The bottom of a frustrated band on an infinite decorated chain of four sites per cell

The operator cᵢ† puts a particle on site i. H is the sum of h over all shifts of the site numbers by multiples of 4. Enclose the lowest one-particle energy E₀ for
  (a) h = (2c₁†c₂ − c₁†c₃ + 2c₁†c₄ − c₂†c₇ + c₃†c₄ − c₃†c₆ + c₃†c₈ + h.c.) + c₁†c₁
  (b) h = (−c₁†c₂ − c₁†c₃ + 2c₁†c₄ + 2c₂†c₇ + 2c₃†c₄ − c₃†c₆ − c₃†c₈ + h.c.) − c₁†c₁ − c₂†c₂ − c₃†c₃ − c₄†c₄
  (c) h = (2c₁†c₂ − c₁†c₃ − 2c₁†c₄ − 2c₂†c₇ − c₃†c₄ − c₃†c₆ − c₃†c₈ + h.c.) − c₂†c₂ + 2c₄†c₄
  (d) h = (−2c₁†c₂ − 2c₁†c₃ + 2c₁†c₄ + c₂†c₇ + c₃†c₄ + 2c₃†c₆ + 2c₃†c₈ + h.c.) − c₁†c₁ − c₂†c₂ − c₃†c₃

Bounds, including intermediate ones, are rounded outwards (lower ones down, upper ones up). Percentages come from the rounded numbers as printed.

(a) For amplitudes that gain a phase z = exp(ik) per cell, H becomes
  [1, 2, −1, 2]
  [2, 0, −z − z⁻¹, 0]
  [−1, −z⁻¹ − z, 0, 1 + z]
  [2, 0, 1 + z⁻¹, 0]
Making every hopping negative can only lower E₀, as replacing ψ by |ψ| shows. The least ratio Hψ/ψ of any positive ψ is then a lower bound (Barta). With all hoppings negative and z = 1, (6, 6, 7, 6) goes to (−25, −26, −30, −26), so E₀ ≥ −13/3 ≥ −4.34.

With the true signs, and x = cos k in [−1, 1], the leading minors of H + 3.5 are
  4.5
  11.75
  −18x² + 8x + 37.625 ≥ 11.625, least at x = −1
  −31x² + 6.5x + 45.1875 ≥ 7.6875, least at x = −1
The last is never negative and the others are positive, so by Sylvester's criterion E₀ ≥ −3.5. But det(H + 3.4) = −27.84x² + 7.68x + 33.3776 is −2.1424 at x = −1, so a level lies below −3.4.

Hence −3.5 ≤ E₀ ≤ −3.4, a gap of 2.7% of the upper bound's depth below the spectrum's mean (at 1/4). Numerically (uncertified) E₀ ≈ −3.4230, so the lower bound has 77% of the slack.

(b) Now H(z) is
  [−1, −1, −1, 2]
  [−1, −1, 2z − z⁻¹, 0]
  [−1, 2z⁻¹ − z, −1, 2 − z]
  [2, 0, 2 − z⁻¹, −1]
With all hoppings negative and z = 1, (5, 5, 7, 6) goes to (−29, −31, −45, −37), so E₀ ≥ −45/7 ≥ −6.43.

With the true signs, the leading minors of H + 5.6 are
  4.6
  20.16
  36.8x² + 2x + 46.736 ≥ 46.7088, least at x ≈ −0.027
  121.28x² + 116.24x + 40.7456 ≥ 12.8932, least at x ≈ −0.479
So E₀ ≥ −5.6. But det(H + 5.5) = 114x² + 112x + 22.0625 is −5.4375 at x = −0.5, so a level lies below −5.5.

Hence −5.6 ≤ E₀ ≤ −5.5, a gap of 2.2% of the upper bound's depth below the spectrum's mean (at −1). Numerically E₀ ≈ −5.5309, so the lower bound has 69% of the slack.

(c) Now H(z) is
  [0, 2, −1, −2]
  [2, −1, −2z − z⁻¹, 0]
  [−1, −2z⁻¹ − z, 0, −1 − z]
  [−2, 0, −1 − z⁻¹, 2]
With all hoppings negative and z = 1, (5, 7, 6, 3) goes to (−26, −35, −32, −16), so E₀ ≥ −16/3 ≥ −5.34.

With the true signs, the leading minors of H + 4.8 are
  4.8
  14.24
  −38.4x² + 12x + 59.752 ≥ 9.352, least at x = −1
  −197.12x² + 61.92x + 285.6736 ≥ 26.6336, least at x = −1
So E₀ ≥ −4.8. But det(H + 4.7) = −187.92x² + 62.82x + 250.2311 is −0.5089 at x = −1, so a level lies below −4.7.

Hence −4.8 ≤ E₀ ≤ −4.7, a gap of 2.0% of the upper bound's depth below the spectrum's mean (at 1/4). Numerically E₀ ≈ −4.7020, so the lower bound has 98% of the slack.

(d) Now H(z) is
  [−1, −2, −2, 2]
  [−2, −1, z + 2z⁻¹, 0]
  [−2, z⁻¹ + 2z, −1, 1 + 2z]
  [2, 0, 1 + 2z⁻¹, 0]
With all hoppings negative and z = 1, (5, 5, 6, 4) goes to (−35, −33, −43, −28), so E₀ ≥ −43/6 ≥ −7.17.

With the true signs, the leading minors of H + 5.8 are
  4.8
  19.04
  −38.4x² + 24x + 67.392 ≥ 4.992, least at x = −1
  −158.72x² + 10.24x + 185.1136 ≥ 16.1536, least at x = −1
So E₀ ≥ −5.8. But det(H + 5.7) = −150.32x² + 13.24x + 154.2711 is −9.2889 at x = −1, so a level lies below −5.7.

Hence −5.8 ≤ E₀ ≤ −5.7, a gap of 2.0% of the upper bound's depth below the spectrum's mean (at −3/4). Numerically E₀ ≈ −5.7377, so the lower bound has 62% of the slack.